Is there a complete gap above band 1 of a hexagonal lattice with plane group p6mm?

An atom in the infinite continuum has H = −∇² + V with

V = 2 [cos(3x − 2y) + cos(3x − y) + cos(2x − 3y) + cos(2x + y) + cos(x − 3y) + cos(x + 2y)].

The coordinates are the phases bᵢ·r of the cell's reciprocal basis, so ∇² = ∂x² + ∂x∂y + ∂y², with energies in units of ħ²b₁²/2m. Reciprocal vectors G = (h, j) have integer entries, and |G|² = h² + hj + j². Bound Δ = min E₂(k) − max E₁(k), over the whole Brillouin zone of the primitive cell.

Bounds are rounded outwards (lower ones down, upper ones up), and squared distances are rounded up. Percentages and bounds on Δ come from the printed numbers, unless marked “before rounding” or “by slope”.

Term by term V ≥ −(2×6) = −12, and subdividing the cell proves V ≥ v = −6.01. Treated as separate oscillators (uncertified), the wells give no gap above band 1, to the digits shown.

well at (in units of π) | per primitive cell | V | curvatures κ | quanta √(2κ) | lowest level
(2/3, 4/3) | 2 | −6.00 | 21.0, 21.0 | 6.48, 6.48 | 0.48
(0, 0.41) | 6 | −5.26 | 7.48, 29.4 | 3.87, 7.67 | 0.51
(0, 1) | 3 | −4.00 | 10.0, 18.0 | 4.47, 6.00 | 1.24

Symmetry and time reversal leave 1/12 of the zone, a triangle with corners Γ = (0, 0), M = (1/2, 0) and K = (1/3, 1/3), where |k|² ≤ 1/3. Plane waves up to a cutoff give upper bounds. On the rest H(k) ≥ d(G) = (|G| − |k|max)² − 6.01. If every d exceeds −0.8, subtracting Σ V|G⟩⟨G|V/(d + 0.8) over them (Schur) gives a lower matrix, whose levels below −0.8 are lower bounds at every k. Where a coarse search puts the edges, the two matrices give:

G² up to | waves | least d | E₁ at K | E₂ at M
3 | 13 | (√4 − 0.577)² − 6.01 ≈ −4.0 | ≤ −0.291, no lower bound | ≤ 0.040, no lower bound
4 | 19 | (√7 − 0.577)² − 6.01 ≈ −1.7 | ≤ −0.499, no lower bound | ≤ −0.177, no lower bound
13 | 55 | (√16 − 0.577)² − 6.01 ≈ 5.7 | [−1.473, −1.290] | [−1.090, −0.979]
27 | 97 | (√28 − 0.577)² − 6.01 ≈ 16.2 | [−1.372, −1.351] | [−1.034, −1.020]
49 | 187 | (√52 − 0.577)² − 6.01 ≈ 38.0 | [−1.36486, −1.36453] | [−1.02918, −1.02905]
81 | 301 | (√84 − 0.577)² − 6.01 ≈ 67.7 | [−1.364785, −1.364783] | [−1.029154, −1.029153]

With 301 waves, the symmetry points and corners show that Δ ≤ −1.029 + 1.365 = 0.336:

k | levels for V = 0 | E₁ | E₂
Γ | 0, 1 (×6) | [−1.421, −1.420] | [−0.882, −0.881]
M | 1/4 (×2) | [−1.372, −1.371] | [−1.030, −1.029]
K | 1/3 (×3) | [−1.365, −1.364] | [−0.977, −0.976]

In between, use that H(k) − |k|² is affine in k. Cut the domain into six cells and freeze the lowest state of each centre. Its energy is at least E₁ and convex in k, so the corners prove E₁ ≤ −1.332:

corners | top Ritz value there
Γ, (1/4, 0), (1/6, 1/6) | −1.400, −1.391, −1.379
(1/6, 1/6), (1/3, 1/12), (1/4, 1/4) | −1.384, −1.372, −1.364
(1/4, 0), (1/3, 1/12), (1/6, 1/6) | −1.392, −1.371, −1.387
(1/4, 0), M, (1/3, 1/12) | −1.379, −1.348, −1.377
(1/4, 1/4), (1/3, 1/12), K | −1.369, −1.361, −1.343
(1/3, 1/12), M, K | −1.366, −1.356, −1.332

For E₂, cut the domain afresh, and in each cell add to the lower matrix a large multiple of the projector on the centre's lowest state. That has rank one, so the least eigenvalue μ is still at most E₂. For any point c, μ − |k − c|² is concave in k, so its least value at the corners bounds the whole cell. With rounded entries this gives E₂ ≥ −1.041:

corners | μ there | c | squared distance to c | least difference
Γ, (1/4, 0), (1/6, 1/6) | −0.883, −0.972, −0.984 | (0.18, 0.13) | 0.073, 0.013, 0.002 | −0.986
(1/6, 1/6), (1/3, 1/12), K | −0.990, −1.011, −1.005 | (0.33, 0.2) | 0.034, 0.014, 0.019 | −1.025
(1/4, 0), (1/3, 1/12), (1/6, 1/6) | −0.970, −1.015, −0.978 | (1/3, 1/12) | 0.021, 0, 0.021 | −1.015
(1/4, 0), (3/8, 0), (1/3, 1/12) | −0.974, −1.014, −1.012 | (0.36, 0.03) | 0.017, 0.001, 0.003 | −1.015
(1/3, 1/12), M, K | −1.018, −1.032, −0.996 | (0.45, 0.09) | 0.015, 0.007, 0.045 | −1.041
(3/8, 0), M, (1/3, 1/12) | −1.014, −1.037, −1.012 | M | 0.016, 0, 0.021 | −1.037

Conversely, E₁ ≥ −1.364785 at K and E₂ ≤ −1.029153 at M, so Δ ≤ 0.335632. The slack is the distance to that, as a share of its size. Now bisect the worst cell repeatedly, each half keeping its parent's bound if that is better. Here the corner values and distances aren't rounded. For comparison, the last column uses only that √(E + 6.01) has slope at most 1 in k, with at least as many cells.

cells | max E₁ ≤ | min E₂ ≥ | Δ ≥ | slack | time | Δ ≥, by slope
1 + 1 | −1.286 | −1.075 | 0.211 | 37% | 83 ms | −2.661
6 + 6 | −1.332 | −1.039 | 0.293 | 13% | 0.6 s | −1.103
24 + 24 | −1.36393 | −1.02918 | 0.33475 | 0.26% | 2.3 s | −0.327
100 + 24 | −1.364783 | −1.029172 | 0.335611 | 0.0063% | 4.3 s | 0.029

So 0.335611 ≤ Δ ≤ 0.335632, and the gap is complete. Before rounding, the cutoff's uncertainty in the two levels behind the upper bound makes up 8.9% of this interval. Discarding the cells whose bounds rule them out puts the maximum within 0.0082 of K and the minimum within 0.019 of M, up to symmetry, so the gap is indirect.

The same proof at other depths gives:

V scaled by | max E₁ | min E₂ | Δ
0.25 | [0.190, 0.191] | [0.157, 0.159] | [−0.034, −0.031]
0.5 | [−0.185, −0.184] | [−0.100, −0.099] | [0.084, 0.086]
0.75 | [−0.721, −0.720] | [−0.501, −0.500] | [0.219, 0.221]
1 | [−1.364785, −1.364783] | [−1.029172, −1.029153] | [0.335611, 0.335632]

The gap opens between 0.25 and 0.5 times this depth.